Spectral gap of a quantum graph with eight vertices and 13 wires

The wires are AB, AC, AE, AG, BD, BE, CD, CE, CG, DG, EF, FG, FH of length 1. The Hamiltonian is −d²/dx², with ψ continuous and outgoing slopes that add up to zero at each vertex, so λ₁ = 0. Bound the gap λ₂. Does deleting a wire raise it or lower it?

Bounds are rounded outwards (lower ones down, upper ones up). Percentages and ratios come from the printed bounds.

Cutting FH disconnects the graph, so rearrangement compares it only with an interval of the same length 13 (Nicaise): λ₂ ≥ π²/169 ≥ 0.0584.

From above, take ψ linear on each wire, with A = −2, B = −3, C = −2, D = −3, E = 0, F = 7, G = 0, H = 12.

wire | ℓ | ∫ψ′² | ∫ψ | ∫ψ²
AB | 1 | 1 | −5/2 | 19/3
AC | 1 | 0 | −2 | 4
AE | 1 | 4 | −1 | 4/3
AG | 1 | 4 | −1 | 4/3
BD | 1 | 0 | −3 | 9
BE | 1 | 9 | −3/2 | 3
CD | 1 | 1 | −5/2 | 19/3
CE | 1 | 4 | −1 | 4/3
CG | 1 | 4 | −1 | 4/3
DG | 1 | 9 | −3/2 | 3
EF | 1 | 49 | 7/2 | 49/3
FG | 1 | 49 | 7/2 | 49/3
FH | 1 | 25 | 19/2 | 277/3
all | 13 | 159 | −1/2 | 162

With its mean removed, λ₂ ≤ 159/(162 − (−1/2)²/13) = 8268/8423 ≤ 0.9816.

On all such functions, ∫ψ′² − 0.96∫ψ² has the diagonal (2.72, 2.04, 2.72, 2.04, 2.72, 2.04, 2.72, 0.68) and the off-diagonals −1.16 for ℓ = 1. Of its pivots 2.72, 1.55, 2.07, 0.035, −238, 2.05, 4.52, 0.022, one is negative, so these functions' gap exceeds 0.96. The rest of a general ψ vanishes at the vertices, adds its energy without a cross term, and costs at least π². By Cauchy–Schwarz, 1/λ₂ ≤ 1/0.96 + 1/π², so λ₂ ≥ 0.8748. Dividing the wires into equal elements, the same two arguments give:

length | nodes | lower | upper | width/upper | time
1 | 8 | 0.891 | 0.981 | 9.2% | 1 ms
1/2 | 21 | 0.905 | 0.927 | 2.4% | 1 ms
1/4 | 47 | 0.9086 | 0.9140 | 0.59% | 2 ms
1/8 | 99 | 0.9093 | 0.9107 | 0.15% | 7 ms

On a wire of length ℓ, a solution of energy k² is fixed by its end values, which allows an exact count. The number of levels below k² is Σ⌊kℓ/π⌋ plus the number of negative Gaussian pivots of the vertex matrix with diagonal Σ cot kℓ and off-diagonals −1/sin kℓ.

Here every kℓ is below π, so only the pivots count.

k | pivots, A to H | count
0.95372 | 2.84, 1.60, 2.13, −0.061, 158, 2.12, 4.63, 3.8×10⁻⁶ | 1
0.95373 | 2.84, 1.60, 2.13, −0.061, 158, 2.12, 4.63, −2.2×10⁻⁵ | 2

The count alone gives 0.909581 ≤ λ₂ ≤ 0.909601, and its lower bound is 16 times the first one.

Deleting a wire removes both a connection and some length. The same count is repeated for each wire that lies on a loop.

deleted | trial ψ at its vertices | new λ₂ ≥ | new λ₂ ≤ | change of midpoint
EF | 0, 7 | 0.53213 | 0.53214 | −41%
FG | 7, 0 | 0.53213 | 0.53214 | −41%
BE | −3, 0 | 0.83222 | 0.83223 | −8.5%
DG | −3, 0 | 0.83222 | 0.83223 | −8.5%
AE | −2, 0 | 0.87089 | 0.87090 | −4.3%
AG | −2, 0 | 0.86129 | 0.86130 | −5.3%
CE | −2, 0 | 0.86129 | 0.86130 | −5.3%
CG | −2, 0 | 0.87089 | 0.87090 | −4.3%
AB | −2, −3 | 0.93561 | 0.93562 | +2.9%
CD | −2, −3 | 0.93561 | 0.93562 | +2.9%
AC | −2, −2 | 0.93245 | 0.93246 | +2.5%
BD | −3, −3 | 0.94799 | 0.94800 | +4.2%

Among these, the largest rise is 4.2%, for BD, and the largest fall is 41%, for EF or FG.